Exactly solvable pieces for the spin-3/2 Heisenberg model on the square-octagon lattice with the short diagonals of its octagons, J = (1, 2/3, 1/3)

Spins 3/2 sit on the infinite square-octagon lattice with the short diagonals of its octagons. Its 2D cell has four sites (A1 to A4), and A4(1,0) is A4 shifted by (1,0) cells. Each cell's 14 bonds form three symmetry classes:
class 1, J₁ = 1: A1–A2, A1–A4(1,0), A2–A3, A3–A4(1,0) (making squares)
class 2, J₂ = 2/3: A1–A3(0,−1), A2–A4 (making dimers)
class 3, J₃ = 1/3: A1–A2(1,0), A1–A2(0,−1), A1–A4, A1–A4(1,−1), A2–A3(−1,0), A2–A3(0,−1), A3–A4, A3–A4(1,1) (short diagonals, making separate nets)
H = Σ J Sᵢ·Sⱼ counts each bond once, with ħ = 1. Bound the ground-state energy per site, e.

Decimal bounds are rounded outwards (lower ones down, upper ones up). Gaps and percentages come from the printed numbers.

Let cₖ be the mean of ⟨S·S⟩ over class k. The classes have 1, 1/2 and 2 bonds per site, so e = c₁ + (1/3)c₂ + (2/3)c₃. An operator inequality on a small piece, averaged over its symmetry copies, constrains c₁, c₂ and c₃ in any state. Minimizing e under such constraints gives a lower bound. A piece's sites are numbered as listed, and a sum of spins shares its letter with its quantum number.

Single bonds allow −15/4 ≤ c₁, c₂, c₃ ≤ 9/4, so e ≥ −15/2, with the optimum c = (−15/4, −15/4, −15/4).

Stars.
(a) On the four-arm star {A1, A2, A4, A2(1,0), A4(1,0)}, K = S₂+S₃+S₄+S₅ and T = S₁+K give S₁·K = (1/2)T(T+1) − (1/2)K(K+1) − 15/8, with minimum −21/2 at (K, T) = (6, 9/2) (next −9 at (5, 7/2), then −15/2 at (4, 5/2)). Its bonds 1–2, 1–5 (class 1) and 1–3, 1–4 (class 3) give 2c₁ + 2c₃ ≥ −21/2, which the last optimum's −15 violates.
(b) The four-arm star {A1, A2, A4, A3(0,−1), A4(1,0)} has the levels of (a). Its bonds 1–2, 1–5 (class 1), 1–4 (class 2) and 1–3 (class 3) give 2c₁ + c₂ + c₃ ≥ −21/2, which the last optimum's −15 violates.
By (a) and (b), e = (1/6)(2c₁ + 2c₃) + (1/3)(2c₁ + c₂ + c₃) ≥ −7/4 − 7/2 = −21/4, now at c = (−3, −9/4, −9/4).

Simplices.
(c) On the triangle {A1, A2, A4}, T = S₁+S₂+S₃ gives S₁·S₂ + S₁·S₃ + S₂·S₃ = (1/2)T(T+1) − 45/8, with minimum −21/4 at T = 1/2 (next −15/4 at 3/2, then −5/4 at 5/2). Its bonds 1–2 (class 1), 2–3 (class 2) and 1–3 (class 3) give c₁ + c₂ + c₃ ≥ −21/4, which the last optimum's −15/2 violates.
The new optimum also rests on a piece of an earlier kind.
(d) On the two-arm star {A1, A2, A4(1,0)}, K = S₂+S₃ and T = S₁+K give S₁·K = (1/2)T(T+1) − (1/2)K(K+1) − 15/8, with minimum −6 at (K, T) = (3, 3/2) (next −9/2 at (2, 1/2), then −7/2 at (3, 5/2)). Its two bonds of class 1 give 2c₁ ≥ −6, which the last optimum's −6 just meets.
By (d), (a) and (c), e = (1/6)(2c₁) + (1/6)(2c₁ + 2c₃) + (1/3)(c₁ + c₂ + c₃) ≥ −1 − 7/4 − 7/4 = −9/2, now at c = (−3, 0, −9/4).

Complete multipartite pieces gain nothing, as c = (−3, 0, −9/4) still satisfies all 6 inequalities kept for these pieces, which aren't listed here.

Pieces with weighted inner bonds.
(e) On the tailed triangle {A1, A4(1,0), A2, A4}, K = S₃+S₄, L = S₂+K and T = S₁+L give 2S₁·L + S₃·S₄ = T(T+1) − L(L+1) + (1/2)K(K+1) − 15/2, with minimum −57/4 at (K, L, T) = (2, 7/2, 2) and (3, 9/2, 3) (next −53/4 at (1, 5/2, 1)). Its bonds 1–2, 1–3 (class 1), 3–4 (class 2) and 1–4 (class 3), counted with their weights, give 4c₁ + c₂ + 2c₃ ≥ −57/4, which the last optimum's −33/2 violates.
(f) On the bow tie {A1, A2, A4, A2(1,0), A4(1,0)}, K = S₂+S₃, L = S₄+S₅, M = K+L and T = S₁+M give 2S₁·M + S₄·S₅ + S₂·S₃ = T(T+1) − M(M+1) + (1/2)L(L+1) + (1/2)K(K+1) − 45/4, with minimum −33/2 at (K, L, M, T) = (2, 2, 4, 5/2), (2, 3, 5, 7/2) and (3, 3, 6, 9/2) (next −31/2 at (1, 2, 3, 3/2) and (1, 3, 4, 5/2)), up to swapping like groups of sites. Its bonds 1–2, 1–5 (class 1), 2–3, 4–5 (class 2) and 1–3, 1–4 (class 3), counted with their weights, give 4c₁ + 2c₂ + 4c₃ ≥ −33/2, which the last optimum's −21 violates.
By (e) and (f), e = (1/6)(4c₁ + c₂ + 2c₃) + (1/12)(4c₁ + 2c₂ + 4c₃) ≥ −19/8 − 11/8 = −15/4, now at c = (−3, 9/4, −9/4).

Trial states give upper bounds.
Put A2 and A4 down and A1 and A3 up in every cell. Then 4 of 4, 0 of 2 and 8 of 8 bonds are antiparallel, so c = (−9/4, 9/4, −9/4) and e ≤ −3.
On each antiparallel bond of class 1, with i up and j down, now apply exp(−2iθ SˣᵢSʸⱼ), and write s = sin θ, u = cos θ. These gates commute, and a partner of spin S shortens a site's mean spin by u^(2S). Summing 2S over a site's partners gives m = 6. With g = uᵐ⁻¹, a gated bond's ⟨S·S⟩ is multiplied by gᵢgⱼ + s(gᵢ + gⱼ), and any other's by u^(2S) for each partner that its ends don't share:
  c₁ = −(9/4)u¹⁰ − (9/2)su⁵
  c₂ = (9/4)u¹²
  c₃ = −(9/4)u¹²
At s = 0.13, c ≈ (−2.62679, 2.03127, −2.03127) and e ≤ −3.3038.
Or isolate the square {A1, A3, A2, A4(1,0)}, repeated in every cell. Rotation-averaged ground states make all other bonds vanish. On {A1, A3, A2, A4(1,0)}, K = S₁+S₂, L = S₃+S₄ and T = K+L give K·L = (1/2)T(T+1) − (1/2)L(L+1) − (1/2)K(K+1), with minimum −12 at (K, L, T) = (3, 3, 0). So e ≤ (−12)/4 = −3.

Each row keeps the pieces above it, except in the last column. Gaps run from the exact fractions above to the −3.3038 of the gated state, relative to its magnitude.
pieces added | inequalities kept for these pieces (the strongest for each left side) | e ≥ | gap | e ≥ from these and single bonds
single bonds | 6 | −7.5000 | 127% | −7.5000
stars | 16 | −5.2500 | 59% | −5.2500
simplices | 1 | −4.5000 | 36% | −5.5000
complete multipartite pieces | 6 | −4.5000 | 36% | −5.7500
pieces with weighted inner bonds | 260 | −3.7500 | 14% | −3.7500
The last column also rests on:
  2c₂ + 2c₃ ≥ −12, from equal weights on the square {A1, A2, A4, A3(0,−1)} (opposite corners first)
  4c₁ + 2c₃ ≥ −33/2, from equal weights on the complete bipartite graph of 2 + 3 sites {A1, A3, A2, A4, A4(1,0)}
  for simplices, e = (2/3)c₁ + (1/3)c₃ + (1/3)(c₁ + c₂ + c₃) ≥ −5/2 − 5/4 − 7/4 = −11/2
  for complete multipartite pieces, e = (1/6)c₂ + (1/12)(2c₂ + 2c₃) + (1/4)(4c₁ + 2c₃) ≥ −5/8 − 1 − 33/8 = −23/4
Of the inequalities kept in all rows together, 275 aren't printed above, as no bound in the table needs them.

So −3.7500 ≤ e ≤ −3.3038. The gated state leaves slack 1.7116 in (e) and 1.9303 in (f). Multiplied by 1/6 and 1/12, that is 64% and 36% of the gap of 0.4462. With e ≤ −3.3038, single bonds and the lettered inequalities force −3.000 ≤ c₁ ≤ −1.661; c₂ ≥ −3.589; −3.589 ≤ c₃ ≤ 1.339.

Varying J₂ alone also uses:
  6c₁ + 3c₂ + 2c₃ ≥ −81/4, from weights 3 (1–2, 1–3, 1–4) and 1 (2–3, 2–4) on the braced square {A1, A3(0,−1), A2, A4(1,0)}
  14c₁ + 7c₂ + 6c₃ ≥ −189/4, from weights 7 (1–2, 1–3, 1–4) and 3 (2–3, 2–4) on the braced square {A1, A3(0,−1), A2, A4(1,0)}
  4c₁ + 5c₂ + 3c₃ ≥ −21, from weights 3 (4–5), 2 (1–2, 1–3, 1–4, 1–5) and 1 (2–3) on the bow tie {A1, A3(0,−1), A4(1,0), A2, A4}
  8c₁ + 7c₂ + 6c₃ ≥ −135/4, from weights 4 (1–2, 1–3, 1–4, 1–5), 3 (4–5) and 2 (2–3) on the bow tie {A1, A3(0,−1), A4(1,0), A2, A4}
  8c₁ + 7c₂ + 8c₃ ≥ −133/4, from weights 7 (1–2) and 2 (1–3, 1–4, 1–5, 1–6, 2–3, 2–4, 2–5, 2–6) on the 6-site piece {A1, A3(0,−1), A2, A2(0,−1), A4(1,0), A4(1,−1)}
  12c₁ + 7c₂ + 12c₃ ≥ −189/4, from weights 7 (1–2) and 3 (1–3, 1–4, 1–5, 1–6, 2–3, 2–4, 2–5, 2–6) on the 6-site piece {A1, A3(0,−1), A2, A2(0,−1), A4(1,0), A4(1,−1)}
The bound is then a broken line:
J₂ | optimal c | e ≥
0 to 7/9 | (−3, 9/4, −9/4) | −9/2 + (9/8)J₂
7/9 to 77/72 | (−3, 3/28, −1) | −11/3 + (3/56)J₂
77/72 to 21/16 | (−21/8, −3/4, −7/8) | −77/24 − (3/8)J₂
21/16 to 11/8 | (−7/3, −25/12, 0) | −7/3 − (25/24)J₂
11/8 to 8/5 | (−79/36, −91/36, 1/4) | −73/36 − (91/72)J₂
8/5 to 2 | (−43/20, −11/4, 9/20) | −37/20 − (11/8)J₂